Density-matrix bounds for the hydroperoxide ion (HOO⁻) as O2–O1–H bends, (10e, 7o)

The model geometry is Cs, with these bond lengths in Å: O1–O2 1.49; O1–H 0.96. Angle: H–O1–O2 99°. From there the angle O2–O1–H is set to θ = 75°, 90°, 105°, 120°, 135°, 150° and 165°. At each point H is the Coulomb Hamiltonian of 10 electrons in the 7 natural orbitals of a ¹A′ CASSCF/cc-pVDZ solution, with 4 inner orbitals (4 a′) kept full. This finite model is defined by its integrals in double precision, and its lower bounds say nothing about the continuum.

Orbitals at 105° (Cs labels; main atomic weights):
1 (a″): π(O1–O2); O1 2p 63%, O2 2p 37%
2 (a″): π*(O1–O2); O2 2p 62%, O1 2p 37%
3 (a′): O2 2s
4 (a′): σ(O1–H); O1 2p 63%, H 1s 32%
5 (a′): σ(O1–O2); O1 2p 55%, O2 2p 39%
6 (a′): σ*(O1–O2); O2 2p 57%, O1 2p 30%
7 (a′): σ*(O1–H); H 1s 58%, O1 2p 26%

E(θ) is H's lowest singlet eigenvalue, in millihartree (mEh) from −150.137 hartree. The correlation energy will mean its depth below the restricted Hartree–Fock solution of H that is reached from Φ, the closed-shell determinant of these orbitals with most weight in that state. How do the lower bounds hold up along this path, and do MP2 or coupled cluster fall below them?

Energy bounds are rounded outwards (lower ones down, upper ones up), and MP2, CCSD and CCSD(T) energies towards E. The bounds' gaps, and the percentages that follow, come from the printed numbers.

⟨H⟩ is linear in the one- and two-electron density matrices (the moments), so its minimum under conditions that every state obeys is a lower bound, here certified in interval arithmetic. The minimizing moments are called the optimum. With annihilators a, occupations n = a†a and their total N, ⟨B†B⟩ ≥ 0 for any linear combination B of monomials aa (D), a†a† (Q) or a†a (G). For aaa (T1) or a†aa (T2), the three-electron terms cancel in ⟨B†B + BB†⟩ ≥ 0. The moments are spin-invariant, and obey the sum rules ⟨X(N − 10)⟩ = ⟨XS_z⟩ = 0 for X = 1 or a†a.

Full CI gives the trial state Ψ (¹A′), which is numerically exact, so the gaps below are the lower bounds' own slack.
θ | natural occupations | weight of Φ | correlation energy | E ≤
75° | 2.00 2.00 2.00 1.97 1.93 0.07 0.03 | 0.95 | 79.2 | −63.933
90° | 2.00 2.00 2.00 1.97 1.94 0.07 0.03 | 0.95 | 77.2 | −75.563
105° | 2.00 2.00 2.00 1.97 1.94 0.06 0.03 | 0.96 | 75.3 | −76.178
120° | 2.00 2.00 2.00 1.97 1.94 0.06 0.03 | 0.96 | 73.7 | −65.759
135° | 2.00 2.00 2.00 1.97 1.95 0.06 0.03 | 0.96 | 71.8 | −45.881
150° | 2.00 2.00 2.00 1.97 1.95 0.06 0.02 | 0.96 | 68.6 | −19.399
165° | 2.00 2.00 2.00 1.98 1.96 0.05 0.02 | 0.97 | 62.5 | 8.174

Lower bounds, with each gap as a share of the correlation energy:
θ | DQ | DQG | DQG+T1 | DQG+T1+T2
75° | −198.5 (170%) | −66.71 (3.5%) | −65.513 (2.0%) | −64.042 (0.14%)
90° | −197.3 (158%) | −78.22 (3.4%) | −76.961 (1.8%) | −75.644 (0.10%)
105° | −189.9 (151%) | −78.75 (3.4%) | −77.497 (1.8%) | −76.241 (0.084%)
120° | −174.6 (148%) | −68.25 (3.4%) | −67.062 (1.8%) | −65.809 (0.068%)
135° | −151.5 (147%) | −48.27 (3.3%) | −47.198 (1.8%) | −45.924 (0.060%)
150° | −122.3 (150%) | −21.69 (3.3%) | −20.721 (1.9%) | −19.437 (0.055%)
165° | −89.5 (156%) | 6.02 (3.4%) | 6.994 (1.9%) | 8.143 (0.050%)
mean seconds | 0.2 | 0.3 | 0.6 | 3.1

Next is the DQG optimum, uncertified. An eigenvalue is the least value of a condition's mean square over B with coefficients of norm 1 (– if above −10⁻⁵).
θ | DQG gap | largest difference from Ψ's occupations | T1 eigenvalue | T2 eigenvalue | gap closed by T1
75° | 2.777 | 0.0036 | −0.0032 | −0.0060 | 43%
90° | 2.657 | 0.0031 | −0.0029 | −0.0059 | 47%
105° | 2.572 | 0.0028 | −0.0029 | −0.0058 | 49%
120° | 2.491 | 0.0025 | −0.0029 | −0.0058 | 48%
135° | 2.389 | 0.0025 | −0.0031 | −0.0056 | 45%
150° | 2.291 | 0.0025 | −0.0028 | −0.0048 | 42%
165° | 2.154 | 0.0023 | −0.0024 | −0.0043 | 45%

At 75°, where the DQG gap is largest in mEh, Ψ has the leading weights |2222200⟩ 0.953, |2222020⟩ 0.029, |2220202⟩ 0.0088 (digits are occupations of that point's natural orbitals, in order). The DQG optimum violates T2, for example on orbitals 4 [σ(O1–H)], 5 [σ(O1–O2)], 6 [σ*(O1–O2)] and 7 [σ*(O1–H)]. Take B₁ = a†₄↓a₅↑a₄↑ and B₂ = a†₆↓a₇↑a₄↑ (braces are anticommutators).
rounded mean of | Ψ | DQG
{B₁†, B₁} = n₄↑(1−n₄↓)n₅↑ + (1−n₄↑)n₄↓(1−n₅↑) = n₄↓ − n₄↑n₄↓ + n₄↑n₅↑ − n₄↓n₅↑ | 0.0018 | 0.0019
{B₂†, B₂} = n₄↑(1−n₆↓)n₇↑ + (1−n₄↑)n₆↓(1−n₇↑) | 0.0004 | −0.0004
{B₁†, B₂} = [n₄↑ + (1−n₄↑)]a†₅↑a†₆↓a₇↑a₄↓ = a†₅↑a†₆↓a₇↑a₄↓ | −0.0005 | −0.0025
The last column's −0.0004 for B₂ is already impossible, and the cross term makes it worse. For B = B₁ + B₂, ⟨B†B + BB†⟩ = 0.0019 − 0.0004 − 2×0.0025 = −0.0035, against 0.0012 in Ψ. Alone, this 2×2 block gives E ≥ −66.50, closing 7.6% of the gap.

That optimum also violates T1, for example on orbitals 4 [σ(O1–H)], 5 [σ(O1–O2)], 6 [σ*(O1–O2)] and 7 [σ*(O1–H)]. Take B₁ = a₇↑a₆↑a₅↓ and B₂ = a₇↓a₇↑a₄↑.
rounded mean of | Ψ | DQG
{B₁†, B₁} = n₅↓n₆↑n₇↑ + (1−n₅↓)(1−n₆↑)(1−n₇↑) = 1 − n₅↓ − n₆↑ − n₇↑ + n₅↓n₆↑ + n₅↓n₇↑ + n₆↑n₇↑ | 0.0018 | 0.0017
{B₂†, B₂} = n₄↑n₇↑n₇↓ + (1−n₄↑)(1−n₇↑)(1−n₇↓) | 0.0005 | 0.0002
{B₁†, B₂} = −[n₇↑ + (1−n₇↑)]a†₅↓a†₆↑a₇↓a₄↑ = −a†₅↓a†₆↑a₇↓a₄↑ | 0.0005 | 0.0025
In the last column the cross term's size exceeds the Cauchy–Schwarz limit √(0.0017×0.0002) = 0.0006. For B = B₁ − B₂, ⟨B†B + BB†⟩ = 0.0017 + 0.0002 − 2×0.0025 = −0.0031, against 0.0013 in Ψ. Alone, this 2×2 block gives E ≥ −66.56, closing 5.4% of the gap.

At 105°, Ψ has the leading weights |2222200⟩ 0.956, |2222020⟩ 0.027, |2220202⟩ 0.0098. The DQG optimum violates T2, for example on orbitals 4 [σ(O1–H)], 5 [σ(O1–O2)], 6 [σ*(O1–O2)] and 7 [σ*(O1–H)]. Take B₁ = a†₄↓a₅↑a₄↑ and B₂ = a†₆↓a₇↑a₄↑.
rounded mean of | Ψ | DQG
{B₁†, B₁} = n₄↑(1−n₄↓)n₅↑ + (1−n₄↑)n₄↓(1−n₅↑) = n₄↓ − n₄↑n₄↓ + n₄↑n₅↑ − n₄↓n₅↑ | 0.0012 | 0.0010
{B₂†, B₂} = n₄↑(1−n₆↓)n₇↑ + (1−n₄↑)n₆↓(1−n₇↑) | 0.0005 | −0.0004
{B₁†, B₂} = [n₄↑ + (1−n₄↑)]a†₅↑a†₆↓a₇↑a₄↓ = a†₅↑a†₆↓a₇↑a₄↓ | −0.0004 | −0.0019
The last column's −0.0004 for B₂ is already impossible, and the cross term makes it worse. For B = B₁ + B₂, ⟨B†B + BB†⟩ = 0.0010 − 0.0004 − 2×0.0019 = −0.0032, against 0.0009 in Ψ. Alone, this 2×2 block gives E ≥ −78.52, closing 8.9% of the gap.

That optimum also violates T1, for example on orbitals 4 [σ(O1–H)], 5 [σ(O1–O2)], 6 [σ*(O1–O2)] and 7 [σ*(O1–H)]. Take B₁ = a₇↑a₆↑a₅↓ and B₂ = a₇↓a₇↑a₄↑.
rounded mean of | Ψ | DQG
{B₁†, B₁} = n₅↓n₆↑n₇↑ + (1−n₅↓)(1−n₆↑)(1−n₇↑) = 1 − n₅↓ − n₆↑ − n₇↑ + n₅↓n₆↑ + n₅↓n₇↑ + n₆↑n₇↑ | 0.0012 | 0.0007
{B₂†, B₂} = n₄↑n₇↑n₇↓ + (1−n₄↑)(1−n₇↑)(1−n₇↓) | 0.0005 | 0.0003
{B₁†, B₂} = −[n₇↑ + (1−n₇↑)]a†₅↓a†₆↑a₇↓a₄↑ = −a†₅↓a†₆↑a₇↓a₄↑ | 0.0004 | 0.0019
In the last column the cross term's size exceeds the Cauchy–Schwarz limit √(0.0007×0.0003) = 0.0005. For B = B₁ − B₂, ⟨B†B + BB†⟩ = 0.0007 + 0.0003 − 2×0.0019 = −0.0028, against 0.0009 in Ψ. Alone, this 2×2 block gives E ≥ −78.59, closing 6.2% of the gap.

At 165°, Ψ has the leading weights |2222200⟩ 0.965, |2222020⟩ 0.017, |2220202⟩ 0.0064. The DQG optimum violates T2, for example on orbitals 4 [σ(O1–H)], 5 [σ(O1–O2)], 6 [σ*(O1–O2)] and 7 [σ*(O1–H)]. Take B₁ = a†₄↓a₅↑a₄↑ and B₂ = a†₆↓a₇↑a₄↑.
rounded mean of | Ψ | DQG
{B₁†, B₁} = n₄↑(1−n₄↓)n₅↑ + (1−n₄↑)n₄↓(1−n₅↑) = n₄↓ − n₄↑n₄↓ + n₄↑n₅↑ − n₄↓n₅↑ | 0.0018 | 0.0019
{B₂†, B₂} = n₄↑(1−n₆↓)n₇↑ + (1−n₄↑)n₆↓(1−n₇↑) | 0.0016 | 0.0010
{B₁†, B₂} = [n₄↑ + (1−n₄↑)]a†₅↑a†₆↓a₇↑a₄↓ = a†₅↑a†₆↓a₇↑a₄↓ | 0.0011 | 0.0023
In the last column the cross term's size exceeds the Cauchy–Schwarz limit √(0.0019×0.0010) = 0.0014. For B = B₁ − B₂, ⟨B†B + BB†⟩ = 0.0019 + 0.0010 − 2×0.0023 = −0.0017, against 0.0012 in Ψ. Alone, this 2×2 block, the better of two tried, gives E ≥ 6.09, closing 3.2% of the gap.

MP2, CCSD (iterated from the CISD amplitudes) and CCSD(T) are floating-point values for the same H, on the restricted Hartree–Fock solution that Φ relaxes to.
θ | HOMO–LUMO gap (hartree) | MP2 | CCSD | CCSD(T)
75° | 0.79 | −45.1 | −63.59 | −63.71
90° | 0.80 | −56.0 | −75.25 | −75.380
105° | 0.81 | −56.6 | −75.86 | −76.013
120° | 0.81 | −46.4 | −65.42 | −65.595
135° | 0.79 | −27.0 | −45.49 | −45.707
150° | 0.78 | −1.7 | −18.94 | −19.214
165° | 0.78 | 23.5 | 8.65 | 8.351
All the values shown lie above the upper bounds, and so above E.

One point's lower bound and another's upper bound enclose E(165°) − E(105°), which the trial energies put at 84.352.
conditions | at least | at most | width over that
DQG | 6.02 − (−76.178) = 82.198 | 8.174 − (−78.75) = 86.924 | 5.6%
DQG+T1 | 6.994 − (−76.178) = 83.172 | 8.174 − (−77.497) = 85.671 | 3.0%
DQG+T1+T2 | 8.143 − (−76.178) = 84.321 | 8.174 − (−76.241) = 84.415 | 0.11%
DQG+T1+T2 proves that 105° is the lowest of these points in this orbital space, whereas DQG+T1 cannot rule out 90°.